Shooting with a truncated series for a quartic-plus-sextic potential on the half-line

(a) A particle on the half-line x > 0, with ψ(0) = 0, has H = −d²/dx² + V with V = x⁶/2 + x⁴/4 (ħ²/2m = 1). E₀ is its lowest energy. Enclose E₀ with a few terms of a Taylor series.
(b) As in (a), with V = x⁶/2 + 9x⁴.

Bounds are rounded outwards (lower ones down, upper ones up). Gaps and percentages come from the rounded numbers as printed.

(a) Writing ψ = xf(x) makes f a radial function in 3 dimensions, with ∇²f = f″ + 2f′/x and weight x².

Solve (H − E)Pφ = 0 by a series P = Σcₙxⁿ with c₀ = 1, and cut it off, leaving (H − E)Pφ = Rφ. If P > 0 and R ≥ 0, Barta's inequality gives E₀ ≥ E. If R ≤ 0 up to a first zero of P, then Pφ cut off there is a trial state, and E₀ ≤ E.

With E = 10/3 and φ = e^(−5x²/4), n(n + 1)cₙ = (5n − 35/6)cₙ₋₂ − (25/4)cₙ₋₄ + (1/4)cₙ₋₆ + (1/2)cₙ₋₈. So c₂ = (25/6)/6 = 25/36 and c₄ = (2125/216 − 25/4)/20 = 155/864. Stopping there,
  P = 155x⁴/864 + 25x²/36 + 1 > 0
  R = 155x¹⁰/1728 + 1355x⁸/3456 − 1547x⁶/3456 + 1271x⁴/5184 = x⁴(x² − 2/3)²(155x²/1728 + 5305/10368) + 673x⁶/3456 + 829x⁴/46656 ≥ 0
so E₀ ≥ 10/3 > 3.33.

With E = 9/2 and φ = e^(−3x²/4), n(n + 1)cₙ = (3n − 6)cₙ₋₂ − (9/4)cₙ₋₄ + (1/4)cₙ₋₆ + (1/2)cₙ₋₈. So c₂ = 0/6 = 0 and c₄ = (−9/4)/20 = −9/80. Stopping there,
  P(2) = 1 − 9/5 < 0
  −R = 9x¹⁰/160 + 9x⁸/320 − 241x⁶/320 + 11x⁴/10 = x⁴(x² − 2)²(9x²/160 + 81/320) + 11x⁶/320 + 7x⁴/80 ≥ 0 up to x = 2
so E₀ ≤ 9/2 = 4.5.

So 3.33 ≤ E₀ ≤ 4.50, a gap of 30% of the zero-point energy. Numerically (uncertified) E₀ ≈ 3.910. On the same scale the lower bound misses it by 15%, and the upper by 15%.

(b) With E = 15/2 and φ = e^(−x²), n(n + 1)cₙ = (4n − 19/2)cₙ₋₂ − 4cₙ₋₄ + 9cₙ₋₆ + (1/2)cₙ₋₈. So c₂ = (−3/2)/6 = −1/4, c₄ = (−13/8 − 4)/20 = −9/32 and c₆ = (−261/64 + 1 + 9)/42 = 379/2688. Stopping there,
  P = 379x⁶/2688 − 9x⁴/32 − x²/4 + 1 = (x² − 2)²(379x²/2688 + 1/4) + 11x⁴/336 + 125x²/672 > 0
  R = 379x¹²/5376 + 1011x¹⁰/896 − 541x⁸/168 + 4565x⁶/1792 = x⁶(x² − 3/2)²(379x²/5376 + 4565/4032) + 3349x¹⁰/16128 + 127x⁸/7168 ≥ 0
so E₀ ≥ 15/2 = 7.5.

With E = 42/5 and φ = e^(−7x²/4), n(n + 1)cₙ = (7n − 119/10)cₙ₋₂ − (49/4)cₙ₋₄ + 9cₙ₋₆ + (1/2)cₙ₋₈. So c₂ = (21/10)/6 = 7/20 and c₄ = (1127/200 − 49/4)/20 = −1323/4000. Stopping there,
  P(2) = 1 + 7/5 − 1323/250 < 0
  −R = 1323x¹⁰/8000 + 11207x⁸/4000 − 123227x⁶/16000 + 209723x⁴/40000 = x⁴(x² − 1)²(1323x²/8000 + 453/400) + 2x⁴(x² − 7/5)² + x⁴(7623/40000 − 33x²/16000) ≥ 0 up to x = 2
so E₀ ≤ 42/5 = 8.4.

So 7.50 ≤ E₀ ≤ 8.40, a gap of 11% of the zero-point energy. Numerically (uncertified) E₀ ≈ 8.030. On the same scale the lower bound misses it by 6.6%, and the upper by 4.6%.